Two proposed lower bounds for three attracting masses, 2, 2 and 9

In the 3D continuum (ħ = 1), three particles with masses 2, 2 and 9 have
H = p₁²/4 + p₂²/4 + p₃²/18 − 1/r₁₂ − 2/r₁₃ − 2/r₂₃.
E is the bottom of the spectrum at zero total momentum, with no exchange symmetry imposed.
Test these claims.
(a) With reduced masses 1, 18/11 and 18/11, no pair can lie below its own ground state, so E ≥ −1/2 − 36/11 − 36/11.
(b) The local energy of exp(−r₁₂ − 36r₁₃/11 − 36r₂₃/11) is −155/22 − (18/11)·cos θ₁ − (18/11)·cos θ₂ − (144/121)·cos θ₃, with θᵢ the angle at i. A triangle's cosines sum to at most 3/2, at 60°, so E ≥ −155/22 − (18/11 + 18/11 + 144/121)/2.

Final and intermediate bounds are rounded outwards (lower ones down, upper ones up) unless marked otherwise, with their coefficients rounded in the safe direction. The gap comes from the printed bounds.

1. A trial state. Any state's mean energy bounds E from above. Put r₁₂ = x + y, r₁₃ = x + z, r₂₃ = y + z, with volume r₁₂r₁₃r₂₃ dx dy dz. For the weight exp(−αx − βy − γz), let Π = αβγ. In units of 1/Π³, the overlap (the integral of 1) is 2(α + β + γ)(αβ + αγ + βγ) − 4Π, and the integral of 1/r₁₂ is 2α²β² + (α + β + γ)Π. By parts, ψ = e^(−F) has ⟨p²⟩ = ⟨∇²F⟩/2. Take ψ = exp(−r₁₂/2 − 3r₁₃/2 − 3r₂₃/2).
ψ² has (α, β, γ) = (4, 4, 6), Π = 96 and overlap 2·14·64 − 4·96 = 1408. 1/r₁₂ gives 2·16² + 1344 = 1856, 1/r₁₃ gives 2·24² + 1344 = 2496 and 1/r₂₃ gives 2·24² + 1344 = 2496.
Then p₁² gives (1/2)·1856 + (3/2)·2496 = 4672, p₂² gives (1/2)·1856 + (3/2)·2496 = 4672 and p₃² gives (3/2)·2496 + (3/2)·2496 = 7488. The kinetic energy is (1/4)·4672 + (1/4)·4672 + (1/18)·7488 = 2752 and the net attraction is 1856 + 2·2496 + 2·2496 = 11840.
Multiplying the exponents by λ gives ⟨H⟩ ≤ 1.955λ² − 8.409λ. At λ ≈ 2.151, E ≤ −8.409²/(4·1.955) ≤ −9.04.

2. A bound that holds. Each of these momenta is conjugate to its pair's separation, and is squared using p₁ + p₂ + p₃ = 0:
k₁₂ = p₁/2 − p₂/2, k₁₂² = p₁²/2 + p₂²/2 − p₃²/4
k₁₃ = 0.8p₁ − p₃/5, k₁₃² = 0.8p₁² − 0.16p₂² + p₃²/5
k₂₃ = 0.8p₂ − p₃/5, k₂₃² = −0.16p₁² + 0.8p₂² + p₃²/5
The kinetic energy is at least 0.18k₁₂² + 0.25k₁₃² + 0.25k₂₃², term by term:
p₁²: (1/2)·0.18 + 0.8·0.25 − 0.16·0.25 = 1/4
p₂²: (1/2)·0.18 − 0.16·0.25 + 0.8·0.25 = 1/4
p₃²: −(1/4)·0.18 + 0.2·0.25 + 0.2·0.25 ≤ 1/18
As ak² − g/r ≥ −g²/(4a), E ≥ −(1/0.18 + 2·4/0.25)/4 = −169/18 ≥ −9.39.

3. The claims.
(a) comes to −7.05 (rounded down), and is false: the trial state lies at least 1.99 below it. At zero total momentum the pairs' kinetic energies add up to the total only with the weights (mᵢ + mⱼ)/13, which are 4/13, 11/13 and 11/13.
(b) comes to about −9.28, which the bounds here don't decide. The argument fails. With unequal weights the equilateral triangle isn't the worst: the cosine terms reach ((18/11)·(18/11)/(144/121) + (18/11)·(144/121)/(18/11) + (18/11)·(144/121)/(18/11))/2 ≈ 2.315, not 2.231.

Result: −9.39 ≤ E ≤ −9.04. The gap is 3.9% of the trial state's total binding, 9.04.